Testing a local energy checked on a grid for a quadratic potential with a 1/r⁶ core in three dimensions

(a) A particle in three dimensions has H = −∇² + V with V = r²/2 + 1/(2r⁶) (ħ²/2m = 1). E₀ is its lowest energy with angular momentum ℓ = 2. Writing ψ = r²Yf(r), with Y a spherical harmonic, makes f a radial function in 7 dimensions, with ∇²f = f″ + 6f′/r and weight r⁶. Let C be the least value of Hξ/ξ at r = 1, 2 and 3, where ξ > 0 stands for f and has −ξ′/ξ = 2r/3 − 1/(6r³). Prove or refute the claim E₀ ≥ C.
(b) E₀ is its lowest energy with angular momentum ℓ = 3. Writing ψ = r³Yf(r), with Y a spherical harmonic, makes f a radial function in 9 dimensions, with ∇²f = f″ + 8f′/r and weight r⁸. Let C be the least value of Hξ/ξ at r = 1, 2 and 3, where ξ > 0 stands for f and has −ξ′/ξ = 2r/3. The rest is as in (a).

Bounds are rounded outwards (lower ones down, upper ones up), and in the proof C is rounded towards E₀. Gaps and percentages come from the rounded numbers as printed.

(a) The local energy is r²/2 + 1/(2r⁶) + (14/3 − 1/(2r⁴)) − (4r²/9 − 2/(9r²) + 1/(36r⁶)) = r²/18 + 14/3 + 2/(9r²) − 1/(2r⁴) + 17/(36r⁶), with the values
  r = 1: 1/18 + 14/3 + 2/9 − 1/2 + 17/36 = 59/12
  r = 2: 2/9 + 14/3 + 1/18 − 1/32 + 17/2304 = 3779/768
  r = 3: 1/2 + 14/3 + 2/81 − 1/162 + 17/26244 = 136097/26244
so C = 59/12 < 4.917. But at r = 3/2 it is 1/8 + 14/3 + 8/81 − 8/81 + 272/6561 = 253681/52488, which is lower, so Barta's inequality with ξ does not give C.

For real W(r), integrating ‖f′ + Wf‖² by parts gives H = A†A + U, with A = d/dr + W and U = V + div W − W², where div W = W′ + 6W/r (it is enough to treat f that vanish near r = 0). As A†A ≥ 0, E₀ ≥ inf U, and a number lies under U if the difference can be written with no negative term. With W = ar, U = (1/2 − a²)r² + 7a + 1/(2r⁶), and inf U is largest near a = 0.705. For W = 7r/10,
  div W = 49/10 and W² = 49r²/100
  U = r²/100 + 49/10 + 1/(2r⁶)
  r⁶(U − 247/50) = r⁸/100 − r⁶/25 + 1/2 = (r² − 3)²(r⁴/100 + r²/50 + 3/100) + 23/100 ≥ 0
so E₀ ≥ 247/50 = 4.94. That exceeds C, so the claim is true here.

Upper bound. The mean energy of any trial state is at least E₀. Take f = φ = r^(1/4) e^(−3r²/8), so that f′/φ = 1/(4r) − 3r/4. Averaging over the normalized φ², ⟨rⁿ⁺²⟩/⟨rⁿ⟩ = (2n + 15)/3, so ⟨1/r⁶⟩ = 9/77, ⟨1/r²⟩ = 3/11 and ⟨r²⟩ = 5. Then
  kinetic = ⟨9r²/16 − 3/8 + 1/(16r²)⟩ = 45/16 − 3/8 + 3/176 = 27/11
  potential = ⟨r²/2 + 1/(2r⁶)⟩ = 5/2 + 9/154 = 197/77
and E₀ ≤ 27/11 + 197/77 = 386/77 < 5.013.

So 4.940 ≤ E₀ ≤ 5.013, a gap of 1.8% of the height above the bottom of the well (4.12). Numerically (uncertified) E₀ ≈ 4.9972. On the same scale the lower bound misses it by 1.4%, and the upper by 0.38%. C ≈ 4.9167 lies below the numerical E₀ by 2.0% of that scale.

(b) The local energy is r²/2 + 1/(2r⁶) + 6 − 4r²/9 = r²/18 + 6 + 1/(2r⁶), with the values
  r = 1: 1/18 + 6 + 1/2 = 59/9
  r = 2: 2/9 + 6 + 1/128 = 7177/1152
  r = 3: 1/2 + 6 + 1/1458 = 4739/729
so C = 7177/1152 < 6.23004. But at r = 3/2 it is 1/8 + 6 + 32/729 = 35977/5832, which is lower, so Barta's inequality with ξ does not give C.

For real W(r), integrating ‖f′ + Wf‖² by parts gives H = A†A + U, with A = d/dr + W and U = V + div W − W², where div W = W′ + 8W/r (it is enough to treat f that vanish near r = 0). With W = ar, U = (1/2 − a²)r² + 9a + 1/(2r⁶), and inf U is largest near a = 0.706. For W = 7r/10,
  div W = 63/10 and W² = 49r²/100
  U = r²/100 + 63/10 + 1/(2r⁶)
  r⁶(U − 317/50) = r⁸/100 − r⁶/25 + 1/2 = (r² − 3)²(r⁴/100 + r²/50 + 3/100) + 23/100 ≥ 0
so E₀ ≥ 317/50 = 6.34. That exceeds C, so the claim is true here.

Upper bound. Take f = φ = r^(1/10) e^(−9r²/25), so that f′/φ = 1/(10r) − 18r/25. Averaging over the normalized φ², ⟨rⁿ⁺²⟩/⟨rⁿ⟩ = 5(5n + 46)/36, so ⟨1/r⁶⟩ = 81/3250, ⟨1/r²⟩ = 1/5 and ⟨r²⟩ = 115/18. Then
  kinetic = ⟨324r²/625 − 18/125 + 1/(100r²)⟩ = 414/125 − 18/125 + 1/500 = 317/100
  potential = ⟨r²/2 + 1/(2r⁶)⟩ = 115/36 + 81/6500 = 46901/14625
and E₀ ≤ 317/100 + 46901/14625 < 6.37691.

So 6.34000 ≤ E₀ ≤ 6.37691, a gap of 0.67% of the height above the bottom of the well (5.50). Numerically (uncertified) E₀ ≈ 6.376340. On the same scale the lower bound misses it by 0.66%, and the upper by 0.010%. C ≈ 6.230035 lies below the numerical E₀ by 2.7% of that scale.